Sums of squares for the gap of a 5-state chain with a matrix-product ground state

On an infinite chain with the states |0⟩, |1⟩, |2⟩, |3⟩, |4⟩, Ω has amplitudes ⋯A(s₁)A(s₂)⋯, where
A(0) = [[0,0,1], [0,0,0], [0,1,0]]
A(1) = [[0,0,1], [1,0,0], [0,1,0]]
A(2) = [[0,1,0], [0,0,−1], [−1,0,0]]
A(3) = [[1,0,0], [0,0,0], [0,0,−1]]
A(4) = [[1,0,0], [0,1,0], [0,0,0]]
In H = Σhᵢ, each h projects 2 adjacent sites on the kernel of their density matrix in Ω. Bound the bulk gap Δ.

All bounds are rounded outwards (lower ones down, upper ones up). The percentage width comes from the printed bounds.

The entries of A(s₁)A(s₂) give the 2-site states that occur in Ω:
(1,1): −|02⟩ − |12⟩ + |21⟩ + |33⟩ + |34⟩ + |43⟩ + |44⟩
(1,2): |00⟩ + |01⟩ + |10⟩ + |11⟩ + |24⟩ + |32⟩ + |42⟩
(1,3): −|03⟩ − |13⟩ − |22⟩ + |30⟩ + |31⟩ + |40⟩ + |41⟩
(2,1): |13⟩ + |14⟩ + |22⟩ + |41⟩
(2,2): |12⟩ − |20⟩ − |21⟩ + |44⟩
(2,3): |10⟩ + |11⟩ + |23⟩ − |42⟩
(3,1): |01⟩ + |11⟩ − |23⟩ − |24⟩ + |32⟩
(3,2): |04⟩ + |14⟩ − |22⟩ − |30⟩ − |31⟩
(3,3): −|02⟩ − |12⟩ − |20⟩ − |21⟩ + |33⟩
They span 9 of 25 dimensions. Products of length 2 span all 3×3 matrices and 3 sites have exactly 9 zero-energy states. So on any longer stretch those differ only by their end indices, and Ω is the infinite chain's only one. The range of h, split into the parts P that it does not mix, is the orthogonal complement, spanned by these vectors:
P₁: |01⟩ − |32⟩; |01⟩ − |10⟩ + |23⟩; |23⟩ − |24⟩ + |42⟩; |00⟩ − |01⟩ − |10⟩ + |11⟩; |00⟩ + |01⟩ − |11⟩ − |42⟩
P₂: |02⟩ + |33⟩; |34⟩ − |43⟩; |20⟩ − |21⟩ + |34⟩; |02⟩ − |12⟩ − |34⟩ + |44⟩; |02⟩ − |12⟩ − |20⟩ − |33⟩ + |34⟩
P₃: |03⟩ + |40⟩; |30⟩ − |31⟩; |03⟩ + |04⟩ + |30⟩; |04⟩ − |13⟩ + |22⟩; |14⟩ + |30⟩ − |41⟩; |03⟩ − |04⟩ − |13⟩ + |14⟩

The transfer map E(X) = ΣA(s)XA(s)ᵀ is [[2,1,2], [1,1,1], [1,2,1]] on X₁₁,X₂₂,X₃₃ and [[1,−1,1], [1,0,1], [−1,2,−1]] on X₁₂,X₂₃,X₃₁ (likewise transposed). From (x + 1)²x⁴(x − 1)²(x − 4) = 0 its top eigenvalue is λ = 4, with left eigenvector L = diag(1, 1, 1) and right R = diag(7, 4, 5). The next in modulus is 1, so the correlation length is 0.721.

One site has density matrix [[9,9,0,0,0], [9,16,0,0,0], [0,0,16,0,0], [0,0,0,12,7], [0,0,0,7,11]]/64. A single mode Σₓe^(ikx)(Oₓ − ⟨O⟩)Ω is orthogonal to Ω, so Δ is at most its energy f/S, where f and S are the Fourier sums over all x of ⟨O₀†HOₓ⟩ and of the connected Cₓ = ⟨O₀†Oₓ⟩. The 9 best distinct bounds from the |s⟩⟨t|, with k the best multiple of π/2 or π/3 for each O:
O | ⟨O⟩ | C₀, C₁, C₂ | f | k | S | Δ ≤
|1⟩⟨2| | 0 | 1/4, −3/128, 3/512 | 0.219 − 0.0307 cos k | π | 5/16 | 0.800
|1⟩⟨3| | 0 | 3/16, −5/256, −1/256 | 0.1615 − 0.009296 cos k | 2π/3 | 709/3328 | 0.780
|1⟩⟨4| | 0 | 11/64, 7/256, 1/256 | 0.148 + 0.00979 cos k | 0 | 229/960 | 0.662
|2⟩⟨0| | 0 | 9/64, 5/256, 0 | 0.1156 − 0.003518 cos k | 0 | 43/240 | 0.626
|2⟩⟨1| | 0 | 1/4, −3/128, 3/512 | 0.1832 − 0.03613 cos k | 0 | 17/80 | 0.693
|2⟩⟨3| | 0 | 3/16, −7/256, 5/1024 | 0.13632 − 0.0035983 cos k | π | 41/160 | 0.547
|2⟩⟨4| | 0 | 11/64, 1/64, 0 | 0.1262 + 0.01744 cos k | 0 | 131/640 | 0.702
|4⟩⟨1| | 0 | 1/4, 7/256, 1/256 | 0.238 − 0.00435 cos k | 0 | 19/60 | 0.738
|4⟩⟨4| | 11/64 | 583/4096, 55/4096, −5/4096 | 0.1522 − 0.02850 cos k | 0 | 683/4096 | 0.742
Optimizing a plane wave of one tensor B that replaces the A's on 1, 2, 3 sites (36, 180, 900 parameters, 7 s) gives Δ ≤ 0.118, 0.110, 0.107 at k = π.

Lower bounds. Let εₘ be the least nonzero level of m consecutive terms with open ends. Terms more than 1 apart commute, so their products are ≥ 0, and ‖h‖ ≤ 1. Squaring the block and adding its translates, as Knabe did, then gives Δ ≥ (mεₘ − 1)/(m − 1), which no length below makes positive. More flexibly, a semidefinite program makes Σᵢⱼhᵢhⱼ/(m − |i − j|) − γΣhᵢ/m + Y⊗1 − 1⊗Y ≥ 0 on the block, where Y acts on the excited states of m − 1 terms, within each class of strings that they connect. Over all translates Y cancels and only distant products are missing, so H² ≥ γH and Δ ≥ γ.
m | largest matrix | εₘ ≥ | unknowns in Y | γ | seconds
2 | 42 | 0.0523 | 51 | fails (≈ −0.45) | 0.07
3 | 209 | 0.0912 | 2301 | 0.0809 | 6

What mattered at m = 3. Each version of that inequality is limited by a worst block state (uncertified), whose products at distance 0, 1, … add up to about the best γ, in units of its energy. With Y = 0 it has 30, 51, 19% of its energy on successive terms, whereas Y forces equal shares.
version | % of its energy in the leading parts of h | products by distance | γ
Y = 0 | P₃: 44, P₁: 29, P₂: 27 | 1.000, −1.365, 0.034 | none
no products beyond distance 1 | P₃: 37, P₂: 34, P₁: 29 | 1.000, −1.218 | none
full | P₃: 39, P₂: 32, P₁: 29 | 1.0000, −0.9761, 0.0571 | 0.0809
The best trial state puts 27, 31, 42% of its energy in P₁, P₂, P₃.

So 0.0809 ≤ Δ ≤ 0.107, a width of 24% of the upper bound. A ring of 6 sites has gap 0.104 (uncertified).